Forces and potentials from energy bounds for ¹A′ and ³A′ in He₂H³⁺ (triangle with sides R and 3R/2 at 120°, R = 1.25 bohr)

Two electrons move in the continuum around fixed nuclei: He(1) is a distance R from H and He(2) is 3R/2 from it, at an angle of 120°, where R = 1.25. In atomic units Ĥ = h₁ + h₂ + 1/r₁₂, with h = −∇²/2 − 2/r_He(1) − 1/r_H − 2/r_He(2). Energies omit the nuclear repulsion, 2/1.25 + 2/1.875 + 4/2.724 ≈ 4.135. The point group is Cs, with He(1) at (1.30, 0, 0), H at (0.22, −0.63, 0) and He(2) at (−1.41, 0.31, 0). In each of the sectors ¹A′ (totally symmetric) and ³A′, the levels are E₀ ≤ E₁ ≤ …, with each multiplet counted once. What does an enclosure of E₀ prove about the exact state?

Bounds are rounded outwards (lower ones and ρ down, upper ones up), and the factor 2λ + 2c − s is rounded up. Relative widths come from the printed numbers.

Certified lower bounds on the levels of h include −3.653 (1a′), −3.274 (2a′) and −2.235 (3a′). Their sums bound the levels of Ĥ, as the repulsion is positive. Bazley's projection, 1/r₁₂ ≥ (Q r₁₂ Q)⁻¹ with Q spanned by the pairs of 27 orbitals, restores part of it:

sector | some low configurations without repulsion | Bazley's E₀ ≥ | Bazley's E₁ ≥
¹A′ | (1a′)² −7.306, 1a′ 2a′ −6.927, (2a′)² −6.548 | −6.594 | −6.150
³A′ | 1a′ 2a′ −6.927, 1a′ 3a′ −5.888, 2a′ 3a′ −5.509 | −6.514 | −5.318

A normalized ψ of K correlated Gaussians has λ = ⟨Ĥ⟩ and r = (Ĥ − λ)ψ. Even with half its kinetic energy, h is certified to stay above −6.2. So with T the electrons' kinetic energy and any s > 0, Ĥ + c ≥ (T + s)/2 for c = 12.4 + s/2. Given ρ ≤ E₁ and μ ≥ ⟨r|(Ĥ + c)⁻¹|r⟩, the weighted Temple inequality bounds λ − E₀ by ε = μ(ρ + c)/(ρ − λ). Where Bazley's bound on E₀ is closer, ε is the distance to that. The part χ of ψ orthogonal to the exact state lies above ρ and has ⟨χ|Ĥ − E₀|χ⟩ ≤ ε, so ‖χ‖² ≤ b = ε/(ρ − λ) and ⟨χ|T|χ⟩ ≤ τ = 2ε + (2λ + 2c − s)b. By hydrogen's inequality ⟨χ|1/r|χ⟩ ≤ ‖χ‖‖∇χ‖, its 1/r₁₂ is at most √(bτ), and its Σ1/r over both electrons twice that. For an operator A ≥ 0, √⟨A⟩ obeys the triangle inequality, so the exact mean lies between the two values (√⟨ψ|A|ψ⟩ ± √⟨χ|A|χ⟩)², once the larger is divided by 1 − b. Each step is rounded outwards, with μ covering the rounding of λ, and each ± has one more unit in its last digit for the rounding of the root before it.

¹A′ has ρ = −6.15, s = 2 and c = 13.4. Some smaller bases give:

K | λ | μ | ε | b | τ | √(T in ψ) ± √τ | exact T
32 | −6.577 | 0.00708 | 0.017 | 0.0399 | 0.499 | 1.891 ± 0.708 | [1.3, 7.1]
64 | −6.5798 | 0.00106 | 0.0142 | 0.0331 | 0.415 | 1.891 ± 0.646 | [1.5, 6.7]
128 | −6.58025 | 0.000107 | 0.00181 | 0.00421 | 0.0527 | 1.891 ± 0.231 | [2.7, 4.6]

At K = 256 (27 s), λ = −6.580292 and μ = 1.27×10⁻⁵. Rounding up, ε = 0.000214, b = 0.000214/0.430292 = 0.000498, τ = 2·0.000214 + 11.64·0.000498 = 0.00623 and √(bτ) = 0.00177.

A | mean in ψ | its root ± √(bound in χ) | exact mean | relative width
T | 3.57590 | 1.8910 ± 0.0791 | [3.28, 3.89] | 17%
1/r₁₂ | 0.49249 | 0.7018 ± 0.0422 | [0.43, 0.56] | 26%
Σ1/r_He(1) | 2.36833 | 1.5389 ± 0.0596 | [2.18, 2.56] | 16%
Σ1/r_H | 1.63510 | 1.2787 ± 0.0596 | [1.48, 1.80] | 20%
Σ1/r_He(2) | 2.13846 | 1.4623 ± 0.0596 | [1.96, 2.32] | 17%

³A′ has ρ = −5.318, s = 2 and c = 13.4. Some smaller bases give:

K | λ | μ | ε | b | τ | √(T in ψ) ± √τ | exact T
32 | −6.5065 | 0.00278 | 0.0075 | 0.00632 | 0.0896 | 2.004 ± 0.301 | [2.9, 5.4]
64 | −6.50752 | 0.000350 | 0.00238 | 0.00201 | 0.0285 | 2.004 ± 0.170 | [3.3, 4.8]
128 | −6.507650 | 4.09×10⁻⁵ | 0.000278 | 0.000234 | 0.00332 | 2.0040 ± 0.0578 | [3.78, 4.26]

At K = 256 (24 s), λ = −6.5076629 and μ = 4.75×10⁻⁶. Rounding up, ε = 0.0000323, b = 0.0000323/1.1896629 = 2.72×10⁻⁵, τ = 2·0.0000323 + 11.79·2.72×10⁻⁵ = 0.000386 and √(bτ) = 0.000103.

A | mean in ψ | its root ± √(bound in χ) | exact mean | relative width
T | 4.01582 | 2.0040 ± 0.0198 | [3.93, 4.10] | 4.2%
1/r₁₂ | 0.40551 | 0.6368 ± 0.0103 | [0.392, 0.419] | 6.7%
Σ1/r_He(1) | 2.34151 | 1.5302 ± 0.0145 | [2.297, 2.387] | 3.8%
Σ1/r_H | 1.51187 | 1.2296 ± 0.0145 | [1.476, 1.548] | 4.8%
Σ1/r_He(2) | 2.36705 | 1.5385 ± 0.0145 | [2.322, 2.412] | 3.8%

The total energy E is E₀ ∈ [λ − ε, λ] plus the centres' own [4.1349, 4.1350]. The virial theorem gives the force on a uniform stretch, −R dE/dR = E + ⟨T⟩:

state | E | E + ⟨T⟩ | dE/dR | the frame tends to
¹A′ | [−2.4457, −2.4452] | [0.8343, 1.4448] | [−1.16, −0.66] | expand
³A′ | [−2.3728, −2.3726] | [1.5572, 1.7274] | [−1.39, −1.24] | expand

The exact means are ordered (with overlapping ones in braces) as follows.
T: ¹A′ < ³A′
1/r₁₂: ³A′ < ¹A′
Σ1/r_He(1): {¹A′, ³A′}
Σ1/r_H: {³A′, ¹A′}
Σ1/r_He(2): ¹A′ < ³A′